Critical couplings of the tail 1/r⁶ + 1/r¹⁰ outside a hard core in two dimensions, from Birman–Schwinger traces

In the continuum in two dimensions, H = −∇² − g v(r) (ħ = 1, mass ½), with v(r) = 1/r⁶ + 1/r¹⁰ outside a hard core at r = 1, where the wavefunction vanishes. Bound states with |m| = 1 appear at couplings g₁ < g₂ < …. Bound the first two from the sums Tₙ = Σⱼ gⱼ⁻ⁿ, then repeat for |m| = 2 and for |m| = 3.

Bounds are rounded outwards (lower ones down, upper ones up). Percentages come from the printed numbers.

At zero energy the decaying radial function is f/r, with f″ − f′/r = −g v f and f(∞) = 1. It fits the core when the Jost function D(g) = f(1) vanishes. In f = Σ(−g)ⁿfₙ, with f₀ = 1, the step from v fₙ to fₙ₊₁ turns r^(−p) into r^(2−p)/((p − 2)p). With D = Σ(−g)ⁿdₙ:

v f₀ = 1/r⁶ + 1/r¹⁰
f₁ = 1/(24r⁴) + 1/(80r⁸)
d₁ = 1/24 + 1/80 = 13/240 ≈ 0.05416667
v f₁ = 1/(24r¹⁰) + 13/(240r¹⁴) + 1/(80r¹⁸)
f₂ = 1/(1920r⁸) + 13/(40320r¹²) + 1/(23040r¹⁶)
d₂ = 1/1920 + 13/40320 + 1/23040 = 143/161280 ≈ 0.0008866567
v f₂ = 1/(1920r¹⁴) + 17/(20160r¹⁸) + 59/(161280r²²) + 1/(23040r²⁶)
f₃ = 1/(322560r¹²) + 17/(5806080r¹⁶) + 59/(70963200r²⁰) + 1/(14376960r²⁴)
d₃ = 1/322560 + 17/5806080 + 59/70963200 + 1/14376960 ≈ 6.929136×10⁻⁶
d₄ ≈ 3.162612×10⁻⁸, d₅ ≈ 9.454581×10⁻¹¹, d₆ ≈ 1.993808×10⁻¹³

Decimals are shown rounded, and later steps use unrounded values. D is the determinant Π(1 − g/gⱼ) of a positive kernel, so T₁ = d₁, T₂ = d₁T₁ − 2d₂, and so on by Newton's identities:

T₂ = 169/57600 − 143/80640 = 13/11200 ≈ 0.0011607143
T₃ = 169/2688000 − 1859/38707200 + 115061/5535129600 = 30817/864864000 ≈ 0.000035632192
T₄ ≈ 1.93007706×10⁻⁶ − 1.02915515×10⁻⁶ + 3.7532821×10⁻⁷ − 1.2650447×10⁻⁷ ≈ 1.1497457×10⁻⁶
T₅ ≈ 3.7486761×10⁻⁸, T₆ ≈ 1.2252195×10⁻⁹

Positivity means Tₙ^(−1/n) < g₁ < Tₙ₋₁/Tₙ. By Bonferroni's inequalities, the first zero of D cut off at order n is a lower bound for odd n and an upper one for even n. A validated node count gives 30.571521 < g₁ < 30.571522, and brackets give each printed bound's relative error, from the middle of that interval.

n | Tₙ^(−1/n) | Tₙ₋₁/Tₙ | zero at order n
1 | 18.4 (40%) | none | 18.4 (40%)
2 | 29.3 (4.2%) | 46.7 (53%) | none
3 | 30.38 (0.63%) | 32.6 (6.6%) | 29.2 (4.5%)
4 | 30.538 (0.11%) | 31.00 (1.4%) | 30.73 (0.52%)
5 | 30.5650 (0.021%) | 30.671 (0.33%) | 30.5619 (0.031%)
6 | 30.5701 (0.0046%) | 30.596 (0.080%) | 30.57199 (0.0015%)

Four traces also define a 2×2 Ritz problem, (T₁ − gT₂)(T₃ − gT₄) = (T₂ − gT₃)², or g² − 322.4618g + 8983.991 = 0. Its roots G₁ ≈ 30.803 and G₂ ≈ 291.66 give g₁ ≤ 30.81, 1.8 times closer than T₃/T₄, and g₂ ≤ 292. Taking G₂⁻⁴ ≈ 1.38×10⁻¹⁰ out of T₄ raises that trace's bound from 30.53863 to g₁ ≥ 30.53954, which removes 2.8% of its error. Taking G₁⁻² ≈ 0.0010539 out of T₂ gives g₂ ≥ 96, which is 20% below the node count's g₂ ≈ 120.58.

For |m| = 2, the divisor is (p − 2)(p + 2):
v f₀ = 1/r⁶ + 1/r¹⁰
f₁ = 1/(32r⁴) + 1/(96r⁸)
d₁ = 1/32 + 1/96 = 1/24 ≈ 0.04166667
v f₁ = 1/(32r¹⁰) + 1/(24r¹⁴) + 1/(96r¹⁸)
f₂ = 1/(3072r⁸) + 1/(4608r¹²) + 1/(30720r¹⁶)
d₂ = 1/3072 + 1/4608 + 1/30720 = 53/92160 ≈ 0.0005750868
v f₂ = 1/(3072r¹⁴) + 5/(9216r¹⁸) + 23/(92160r²²) + 1/(30720r²⁶)
f₃ = 1/(589824r¹²) + 1/(589824r¹⁶) + 23/(44236800r²⁰) + 1/(20643840r²⁴)
d₃ = 1/589824 + 1/589824 + 23/44236800 + 1/20643840 = 613/154828800 ≈ 3.959212×10⁻⁶
d₄ ≈ 1.633549×10⁻⁸
T₂ = 1/576 − 53/46080 = 3/5120 = 0.0005859375
T₃ = 1/40960 − 53/2211840 + 613/51609600 = 1909/154828800 ≈ 0.00001232975
T₄ = 1909/3715891200 − 53/157286400 + 613/3715891200 − 13597/208089907200 = 4793/17340825600 ≈ 2.763998×10⁻⁷
Then g² − 432.2317g + 17161.27 = 0, so 43.614 ≤ g₁ ≤ 44.23 and, from T₂, 115 ≤ g₂ ≤ 389.

For |m| = 3, the divisor is (p − 2)(p + 4):
v f₀ = 1/r⁶ + 1/r¹⁰
f₁ = 1/(40r⁴) + 1/(112r⁸)
d₁ = 1/40 + 1/112 = 19/560 ≈ 0.03392857
v f₁ = 1/(40r¹⁰) + 19/(560r¹⁴) + 1/(112r¹⁸)
f₂ = 1/(4480r⁸) + 19/(120960r¹²) + 1/(39424r¹⁶)
d₂ = 1/4480 + 19/120960 + 1/39424 = 2159/5322240 ≈ 0.0004056563
d₃ = 13837/5535129600, d₄ ≈ 9.423065×10⁻⁹
T₂ = 361/313600 − 2159/2661120 = 7913/23284800 ≈ 0.0003398354
T₃ = 150347/13039488000 − 41021/2980454400 + 13837/1845043200 = 6763/1284192000 ≈ 5.266346×10⁻⁶
T₄ ≈ 1.7867961×10⁻⁷ − 1.3785637×10⁻⁷ + 8.481638×10⁻⁸ − 3.769226×10⁻⁸ ≈ 8.794736×10⁻⁸
Then g² − 554.6277g + 29347.40 = 0, so 58.07 ≤ g₁ ≤ 59.25 and, from T₂, 134 ≤ g₂ ≤ 496.

In these two cases node counts give g₁ ≈ 43.699 and 58.246, and g₂ ≈ 148.69 and 178.13, so g₂/g₁ goes from 3.94 to 3.40 and 3.06. Bargmann's 1/T₁ now falls short of g₁ by 45% and 49%, and T₂^(−1/2) by 5.5% and 6.9%. Since 59.25 < 96, the first |m| = 3 level binds before the second |m| = 1 level.